Certifying the spin gap of an 11-site piece of the triangular lattice in the attractive Hubbard model

The sites, with one orbital each, lie on a triangular grid:

 1   2       3   4
   5   6   7   8   9
            10  11

The 18 nearest-neighbour bonds are 1–2, 3–4, 5–6–7–8–9, 10–11, 1–5, 2–5, 2–6, 3–7, 3–8, 4–8, 4–9, 7–10, 8–10, 8–11 and 9–11. The Hamiltonian is H = −t Σ hᵢⱼ + U Σ nᵢ↑nᵢ↓, where hᵢⱼ = Σσ (c†ᵢσ cⱼσ + h.c.) hops along a bond. Here t = −1 and U = −2, so energies are in units of |t|.

For 11 electrons in this finite lattice model, E(S) is the lowest energy with total spin S. Which spin lies lowest, and by how much?

Bounds are rounded outwards (lower ones down, upper ones up). Gaps and percentages come from the rounded numbers.

The one-electron levels are −2.200, −1.742, −1.539, −1 (three times), 0.031, 1, 1.150, 2.609 and 3.691, so 11 free electrons leave an open shell, with five in the three orbitals at −1. That level is spanned by |2⟩ − |5⟩, |1⟩ − |2⟩ − |4⟩ + |7⟩ + |9⟩ − |10⟩ and |1⟩ − |2⟩ − |3⟩ + |7⟩ + |9⟩ − |11⟩. The table has the first four of the six possible spins.

S | multiplets | free electrons | E(S) ≤ (Lanczos vector)
1/2 | 104,544 | −15.96 | −22.316
3/2 | 81,675 | −14.93 | −20.609
5/2 | 24,200 | −12.93 | −17.602
7/2 | 2,904 | −10.24 | −13.696

The trial states suggest Δ = E(3/2) − E(1/2) ≈ 1.707, but a positive lower bound on Δ needs a lower bound on E(3/2) above −22.316. We minimize ⟨H⟩ over moments for which ⟨A†B⟩ is a positive semidefinite matrix, and verify the dual solution in interval arithmetic. The sector enters as ⟨A†Z⟩ = 0 for Z = Σnᵢ − 11 and the total Sᶻ − S and S⁺, which annihilate a multiplet's top state. Moments are averaged over the four permutations of the sites that preserve H. Rung 0 draws A and B from 1, cᵢσ, nᵢ, nᵢ↑nᵢ↓, cᵢ↑cᵢ↓ and the spins Sᵢ, and each later rung adds a family, all together with adjoints, spin-rotated images and i ↔ j.

rung | added | moments | seconds | E(1/2) ≥ | E(3/2) ≥ | Δ ≥ | Δ ≤
0 | – | 431 and 431 | 0.2 | −25.962 | −22.932 | −0.616 | 5.353
1 | nᵢ↓cᵢ↑ on the 11 sites | 617 and 617 | 0.3 | −23.018 | −21.110 | 1.206 | 2.409
2 | c†ⱼ↓cᵢ↑cᵢ↓ on the 18 bonds | 1669 and 1669 | 3.5 | −22.921 | −21.019 | 1.297 | 2.312
3 | nᵢcⱼ↑ on the 18 bonds | 3305 and 3305 | 24 | −22.579 | −20.807 | 1.509 | 1.970

Rung 1 is the first to prove Δ > 0, and the last bracket is 27% as wide as the expected gap. For the other spins, rung 0 without the condition on S⁺ gives E(S) ≥ −18.932 for all S ≥ 5/2. So the ground state is a doublet, and these bounds put every other spin at least 1.509 higher. The differences of each rung's two lower bounds, 1.908, 1.902 and 1.772 from rung 1 on, are only estimates. At rung 2, a rotation-invariant mixture with only ⟨S²⟩ ≥ 15/4 has 859 moments and gives E(3/2) ≥ −23.279, a loss of 2.260. Keeping Sᶻ = 3/2 but dropping the condition on S⁺ gives −21.019, with no loss at these digits.

Some uncertified moments at rung 3, beside the symmetry-averaged trial states', are:

moment | S = 1/2, optimum | S = 1/2, trial | S = 3/2, optimum | S = 3/2, trial
⟨Sᶻ₁⟩ | 0.044 | 0.063 | 0.195 | 0.229
⟨Sᶻ₂⟩ | 0.025 | 0.035 | 0.124 | 0.047
⟨Sᶻ₃⟩ | 0.058 | 0.036 | 0.155 | 0.176
⟨Sᶻ₄⟩ | 0.060 | 0.035 | 0.145 | 0.159
⟨Sᶻ₆⟩ | 0.030 | 0.026 | 0.164 | 0.175
⟨Sᶻ₇⟩ | 0.065 | 0.104 | 0.115 | 0.133
⟨Sᶻ₈⟩ | 0.013 | 0.009 | 0.034 | 0.031
⟨Sᶻ₉⟩ | 0.063 | 0.087 | 0.144 | 0.169
⟨h₁₂⟩ | −0.879 | −0.789 | −0.917 | −0.885
⟨h₂₅⟩ | −1.163 | −1.202 | −0.865 | −1.210
⟨h₂₆⟩ | −0.855 | −0.874 | −0.826 | −0.845
⟨h₃₄⟩ | −0.975 | −1.230 | −0.807 | −0.795
⟨h₃₇⟩ | −0.803 | −0.735 | −0.766 | −0.736
⟨h₃₈⟩ | −0.761 | −0.765 | −0.727 | −0.717
⟨h₄₈⟩ | −0.732 | −0.723 | −0.731 | −0.722
⟨h₄₉⟩ | −0.929 | −0.853 | −0.859 | −0.823
electrons per orbital at −2.200 | 1.977 | 1.960 | 1.975 | 1.966
electrons per orbital at −1.742 | 1.964 | 1.960 | 1.965 | 1.967
electrons per orbital at −1.539 | 1.951 | 1.960 | 1.947 | 1.961
electrons per orbital at −1.000 | 1.606 | 1.637 | 1.331 | 1.332
electrons per orbital at 0.031 | 0.129 | 0.059 | 0.920 | 0.990

For other values of U the first rungs give these lower bounds on Δ.

U | E(1/2) ≤ | E(3/2) ≤ | difference | rung 1 | rung 2
−8 | −46.980 | −41.474 | 5.506 | 3.590 | 3.993
1 | −13.407 | −12.568 | 0.839 | 0.608 | 0.641
2 | −11.148 | −10.458 | 0.690 | −0.007 | 0.070
4 | −7.556 | −7.046 | 0.510 | −1.245 | −1.087
8 | −4.270 | −3.967 | 0.303 | −1.734 | −1.602
16 | −2.289 | −2.089 | 0.200 | −1.160 | −1.100